A renormalized lower bound for a spin-½ chain with XXZ, ZXX, XYY, YYX and ZZ terms

Each site n ∈ ℤ has a spin ½, with Pauli matrices Xₙ, Yₙ, Zₙ, and

H = Σₙ [−XₙXₙ₊₁Zₙ₊₂ − ZₙXₙ₊₁Xₙ₊₂ − XₙYₙ₊₁Yₙ₊₂ − YₙYₙ₊₁Xₙ₊₂ + ZₙZₙ₊₁].

Bound the ground-state energy per site, e, by consistent marginals that a matrix-product tensor compresses.

Bounds are rounded outwards (lower ones down, upper ones up). Gaps come from the printed numbers.

Take the matrix-product state with A(↑) = [[5, −2], [2, −1]] and A(↓) = [[3, 3], [−3, 1]]. On the entries 11, 12, 22 of a symmetric M, its transfer map M → ΣAMAᵀ is [[34, −2, 13], [1, −15, 5], [13, −10, 2]], with leading eigenvalue 38.36. Contracting with the left and right fixed points [[0.744, −0.038], [−0.038, 0.256]] and [[0.744, 0.038], [0.038, 0.256]] (shown rounded) gives ⟨XₙXₙ₊₁Zₙ₊₂⟩ = 0.3709, ⟨ZₙXₙ₊₁Xₙ₊₂⟩ = 0.3709, ⟨XₙYₙ₊₁Yₙ₊₂⟩ = 0.4221, ⟨YₙYₙ₊₁Xₙ₊₂⟩ = 0.4221 and ⟨ZₙZₙ₊₁⟩ = −0.3104, so e ≤ −1.8964. Bond dimension χ = 48 gives e ≤ −2.0615. The best product state found has −1.0100, which puts the correlation energy at about 1.0515. Gaps to −2.0615, in brackets below, are fractions of that.

Minimizing the energy over density matrices of a window whose left and right marginals agree gives e ≥ −3.371 on 3 sites (125%), −2.308 on 4 (23%), −2.184 on 5 (12%), −2.184 on 6 (12%) and −2.082 on 7 (1.9%), the last in 2 s.

Beyond six sites, keep only ω = (1⊗W⊗1)ρ(1⊗W⊗1)ᵀ, of side 4χ², where W sends the inner spins to the product of their matrices: ↑↑ → [[21, −8], [8, −3]], ↑↓ → [[21, 13], [9, 5]], ↓↑ → [[21, −9], [−13, 5]], ↓↓ → [[0, 12], [−12, −8]], and so on. If R and L multiply in one more spin's matrix on the right and on the left, the next length's ω′ ⪰ 0 has tr_right ω′ = (1⊗R)ω(1⊗R)ᵀ and tr_left ω′ = (L⊗1)ω(L⊗1)ᵀ. The true state meets all these conditions whatever the tensor, so each entry below is a lower bound on e. A column ends when it stalls, closes the gap or grows costly.

sites | side of ρ | the tensor above | a χ = 3 tensor with energy −2.020 | a χ = 4 tensor with energy −2.047
8 | 256 | −2.099 (3.6%), 0.2 s | −2.083 (2.0%), 0.8 s | −2.075 (1.3%), 4 s
12 | 4096 | −2.097 (3.4%), 0.4 s | −2.079 (1.7%), 2 s | −2.0692 (0.73%), 14 s
16 | 65536 | −2.097 (3.4%), 0.6 s | −2.078 (1.6%), 3 s | −2.0683 (0.65%), 28 s
24 | 2²⁴ | not run | −2.078 (1.6%), 5 s | −2.0683 (0.65%), 52 s

Compression leaves a gap of 0.0068 at best in this table, 3.0 times smaller than the 0.0205 of seven full sites. A random χ = 2 tensor gives −2.182 (11%) on 12 sites. Altogether −2.0683 ≤ e ≤ −2.0615. The lower bound comes from the table's entry for 24 sites and χ = 4, and the upper from the state with χ = 48, by separate certificates that are not printed.

uncertified mean | optimum on 24 sites, χ = 4 | a trial state of large χ
XₙXₙ₊₁Zₙ₊₂ | 0.3687 | 0.3711
ZₙXₙ₊₁Xₙ₊₂ | 0.3687 | 0.3711
XₙYₙ₊₁Yₙ₊₂ | 0.4453 | 0.4418
YₙYₙ₊₁Xₙ₊₂ | 0.4453 | 0.4418
ZₙZₙ₊₁ | −0.4401 | −0.4358